Casimir bounds for Cr₆Ni₃Cu as a triangulated polyhedron with 10 vertices

Site 1 is Cu²⁺ (s = 1/2); sites 2, 3, 4, 5, 8, 9 are Cr³⁺ (s = 3/2); sites 6, 7, 10 are Ni²⁺ (s = 1). H = Σ J Sᵢ·Sⱼ over 24 bonds (model values, cm⁻¹):
J = 16 on 5–6, 5–7, 6–9, 7–8, 8–10, 9–10
J = 10 on 2–3, 2–4, 2–5, 2–9, 3–4, 3–8, 3–9, 4–5, 4–8, 5–8, 5–9, 8–9
J = −10 on 1–2, 1–3, 1–4
J = 8 on 6–7, 6–10, 7–10
Bound E₀, the lowest of its 221,184 energies, by splitting H into solvable pieces.

Bounds are rounded outwards (lower ones down, upper ones up). Gaps, the slack and its shares come from the printed numbers.

If H is a sum of pieces, E₀ is at least the sum of their lowest eigenvalues. S(A) sums the spins on the sites A, so S(A)² = Σ s(s+1) + 2Σ Sᵢ·Sⱼ. Two such spins of sizes a and b, coupled to c (written a ⊗ b → c), have S(A)·S(B) = [c(c+1) − a(a+1) − b(b+1)]/2. Images are under the 6 symmetries generated by (3 4)(5 9)(7 10) and (2 3)(5 8)(6 10).

Minimizing each bond, E₀ ≥ −3×10×(1/2)×(3/2) − 12×10×(3/2)×(3/2 + 1) − 6×16×1×(3/2 + 1) − 3×8×1×(1 + 1) = −760.5. That would need S₅·S(2,4,6,7,8,9) = −4×3.75 − 2×2.5 = −20, below its minimum −13.5.

A star is a site with some of its neighbours. A linear program shares the couplings among stars:
  5 S₅·S(2,4,6,7,8,9) ≥ −5×(3/2)×(8 + 1) = −67.5; likewise S₈·S(3,4,5,7,9,10) and S₉·S(2,3,5,6,8,10)
  5 S₂·S(3,4,5,9) ≥ −5×(3/2)×(6 + 1) = −52.5; likewise S₃·S(2,4,8,9) and S₄·S(2,3,5,8)
  4 S₆·S(5,7,9,10) ≥ −4×1×(5 + 1) = −24; likewise S₇·S(5,6,8,10) and S₁₀·S(6,7,8,9)
  7 S₆·S(5,9) ≥ −7×1×(3 + 1) = −28; likewise S₇·S(5,8) and S₁₀·S(8,9)
  −10 S₁·S₂ ≥ −10×(1/2)×(3/2) = −7.5; likewise S₁·S₃ and S₁·S₄
Pairs in several pieces get their full J: 2×5 = 10 on 2–3, 2–5, 5–8; 7 + 5 + 4 = 16 on 5–6; 2×4 = 8 on 6–7 (and pairs equivalent by symmetry). So E₀ ≥ −3×67.5 − 3×52.5 − 3×24 − 3×28 − 3×7.5 = −538.5. No weights do better: ⟨Sᵢ·Sⱼ⟩ = 0.75 on 1–2, 1–3, 1–4; −3 on 2–3, 2–4, 3–4; −2.25 on 2–5, 2–9, 3–8, 3–9, 4–5, 4–8; −2 on 5–6, 5–7, 6–9, 7–8, 8–10, 9–10; −2.5 on 5–8, 5–9, 8–9; −1 on 6–7, 6–10, 7–10 obeys all such inequalities at this energy. But it makes S(2,3,4)² = 11.25 + 2×(−3×3) = −6.75, below its minimum 0.75.

Adding triangles and tetrahedra:
  5 S(2,3,9)² ≥ 5×(1/2)×(3/2) = 3.75; likewise S(2,4,5)² and S(3,4,8)²
  4 S(5,6,7)² ≥ 4×(1/2)×(3/2) = 3; likewise S(6,9,10)² and S(7,8,10)²
  4 S(5,6,9)² ≥ 0; likewise S(5,7,8)² and S(8,9,10)²
  S(5,8,9)² ≥ (1/2)×(3/2) = 0.75
  −10 S₁·S₂ ≥ −10×(1/2)×(3/2) = −7.5; likewise S₁·S₃ and S₁·S₄
Pairs in several pieces get their full J: 2×8 = 16 on 5–6; 8 + 2 = 10 on 5–8 (and pairs equivalent by symmetry). Subtract the squares' s(s+1) terms, 84×3.75 + 36×2 = 387. So E₀ ≥ 3×3.75 + 3×3 + 0.75 − 3×7.5 − 387 = −388.5. Bicliques such as S(2,8)·S(3,4,5,9) gain nothing.

S(A)², S(B)² and S(A)·S(B) commute, so mixed pieces are solvable too, bonded or not:
  −(23/20) S₁·S(2…10) + (3/20) S(2…10)² is least at 1/2 ⊗ 1 → 3/2: −(23/20)×(1/2) + (3/20)×2 = −11/40
  2 S₅·S(2,4,6,7,8,9) + (3/10) S(2,4,6,7,8,9)² is least at 3/2 ⊗ 5 → 7/2: 2×(−9) + (3/10)×30 = −9 [3 images]
  (9/4) S(5,6)·S(2,4,7,9) + (119/40) S(5,6)² + (13/40) S(2,4,7,9)² is least at 3/2 ⊗ 9/2 → 3: (9/4)×(−33/4) + (119/40)×(15/4) + (13/40)×(99/4) = 51/80 [6 images]
  −(41/10) S₆·S(2,3,4,8) + (39/40) S(2,3,4,8)² is least at 1 ⊗ 2 → 3: −(41/10)×2 + (39/40)×6 = −47/20 [3 images]
  −(9/10) S₆·S(2,7,8,10) + (3/20) S(2,7,8,10)² is least at 1 ⊗ 3 → 4: −(9/10)×3 + (3/20)×12 = −9/10 [3 images]
  (7/4) S₆·S(5,7,9,10) + (3/10) S(5,7,9,10)² is least at 1 ⊗ 2 → 1: (7/4)×(−3) + (3/10)×6 = −69/20 [3 images]
  −(131/20) S₁·S(2,3,4) + (39/40) S(2,3,4)² is least at 1/2 ⊗ 3/2 → 2: −(131/20)×(3/4) + (39/40)×(15/4) = −201/160
  −(23/10) S₂·S(1,6,8) + (23/40) S(1,6,8)² is least at 3/2 ⊗ 3 → 9/2: −(23/10)×(9/2) + (23/40)×12 = −69/20 [3 images]
  −(11/4) S₂·S₈ ≥ −(11/4)×(3/2)×(3/2) = −99/16; likewise S₃·S₅ and S₄·S₉
  −(3/20) S₅·S₁₀ ≥ −(3/20)×(3/2)×1 = −9/40; likewise S₆·S₈ and S₇·S₉
Pairs in several pieces get their full J: −23/20 − 23/10 − 131/20 = −10 on 1–2; 23/20 − 23/20 = 0 on 1–5, 1–6; 4×39/20 + 2×13/20 + 3/5 + 3/10 = 10 on 2–3; 2×9/4 + 2 + 39/20 + 13/20 + 3/5 + 3/10 = 10 on 2–5; 2×9/4 + 2×13/20 + 2×3/5 + 3/10 − 9/10 − 23/10 − 41/10 = 0 on 2–6; 9/4 + 13/20 + 3/5 + 2×3/10 − 41/10 = 0 on 2–7; 39/20 + 2×13/20 + 2×3/5 + 2×3/10 − 23/10 − 11/4 = 0 on 2–8; 119/20 + 2×9/4 + 2 + 7/4 + 2×3/5 + 2×3/10 = 16 on 5–6; 2×9/4 + 2×2 + 2×3/5 + 3/10 = 10 on 5–8; 23/20 + 2×13/20 + 4×3/5 + 3/10 − 3/20 − 9/10 − 41/10 = 0 on 5–10; 2×9/4 + 2×7/4 + 2×3/5 + 2×3/10 − 2×9/10 = 8 on 6–7 (and pairs equivalent by symmetry). Subtract the squares' s(s+1) terms, (69/40)×(3/4) + (189/4)×(15/4) + (1059/40)×2 = 37029/160. So E₀ ≥ −11/40 − 3×9 + 6×51/80 − 3×47/20 − 3×9/10 − 3×69/20 − 201/160 − 3×69/20 − 3×99/16 − 3×9/40 − 37029/160 = −12233/40.

Any state's mean energy bounds E₀ from above. A collinear state with 2, 6, 8 down frustrates 1–2, 3–4, 3–9, 4–5, 5–7, 5–9, 7–10, 9–10 and gives −4×24 − 8×22.5 − 2×8 − 2×7.5 + 7.5 + 8 + 4×22.5 + 2×24 = −153.5. In a coupled state Sᵢ acts as gᵢS(A) (projection theorem), with g = 1 at first. Joining A to B adds the energy K times the product S(A)·S(B), where K = Σ J gᵢgⱼ over the bonds between them:
  Align S(2,6,8) to 4: g = 1/4 for s = 1 and 3/8 for s = 3/2.
  Align S(3,5,10) to 4: g = 1/4 for s = 1 and 3/8 for s = 3/2.
  Align S(4,7,9) to 4: g = 1/4 for s = 1 and 3/8 for s = 3/2.
  S(2,6,8) with S(3,5,10), 4 ⊗ 4 → 4: product (20 − 20 − 20)/2 = −10, K = 4×10×(3/8)×(3/8) + 2×16×(1/4)×(3/8) + 8×(1/4)×(1/4) = 9.125, energy −91.25; g scales by 1/2 and 1/2.
  S(2,3,5,6,8,10) with S(4,7,9), 4 ⊗ 4 → 0: product (0 − 20 − 20)/2 = −20, K = 8×10×(3/16)×(3/8) + 2×16×(3/16)×(1/4) + 2×8×(1/8)×(1/4) + 2×16×(1/8)×(3/8) = 9.125, energy −182.5.
So E₀ ≤ −91.25 − 182.5 = −273.75, with S = 1/2 carried by S₁.

method | certified E₀ | relative gap to −282.75
24 bonds | ≥ −760.50 | 169%
+ 286 stars | ≥ −538.50 | 90%
+ 19 triangles and tetrahedra | ≥ −388.50 | 37%
+ 75 bicliques | ≥ −388.50 | 37%
29 pieces as above | ≥ −305.83 | 8.2%
best mixed pieces found (0.5 s) | ≥ −304.93 | 7.8%
SDP, ⟨O†O⟩ ≥ 0 for O linear in the spins (12 moments, <0.1 s) | ≥ −384.72 | 36%
SDP, O quadratic (204 moments, 0.2 s) | ≥ −287.83 | 1.8%
collinear | ≤ −153.50 | 46%
coupled | ≤ −273.75 | 3.2%
matrix-product state (78 multiplets kept, S = 1/2, 0.9 s) | ≤ −282.75 | 0

Uncertified ⟨Sᵢ·Sⱼ⟩, averaged over images, in the matrix-product state (coupled state in brackets): 0.07 (0.00) on 1–2, −1.52 (−1.41) on 2–3, −1.37 (−1.41) on 2–5, −1.07 (−0.94) on 5–6, −1.19 (−1.41) on 5–8, −0.60 (−0.63) on 6–7. The last split's slack, −282.75 + 305.825 = 23.075, divides among its pieces by how far their means in that state (from unrounded correlations) exceed their minima:
piece | mean | minimum | share with images
2.25 S(5,6)·S(2,4,7,9) + 2.975 S(5,6)² + 0.325 S(2,4,7,9)² | 2.36 | 0.6375 | 45%
−4.1 S₆·S(2,3,4,8) + 0.975 S(2,3,4,8)² | −1.04 | −2.35 | 17%
−6.55 S₁·S(2,3,4) + 0.975 S(2,3,4)² | 0.7 | −201/160 | 8%
−0.9 S₆·S(2,7,8,10) + 0.15 S(2,7,8,10)² | −0.32 | −0.9 | 8%
−2.3 S₂·S(1,6,8) + 0.575 S(1,6,8)² | −2.92 | −3.45 | 7%
−2.75 S₂·S₈ | −5.79 | −6.1875 | 5%
1.75 S₆·S(5,7,9,10) + 0.3 S(5,7,9,10)² | −3.07 | −3.45 | 5%
2 S₅·S(2,4,6,7,8,9) + 0.3 S(2,4,6,7,8,9)² | −8.72 | −9 | 4%
−1.15 S₁·S(2…10) + 0.15 S(2…10)² | 0.04 | −0.275 | 1%
−0.15 S₅·S₁₀ | −0.21 | −0.225 | <0.5%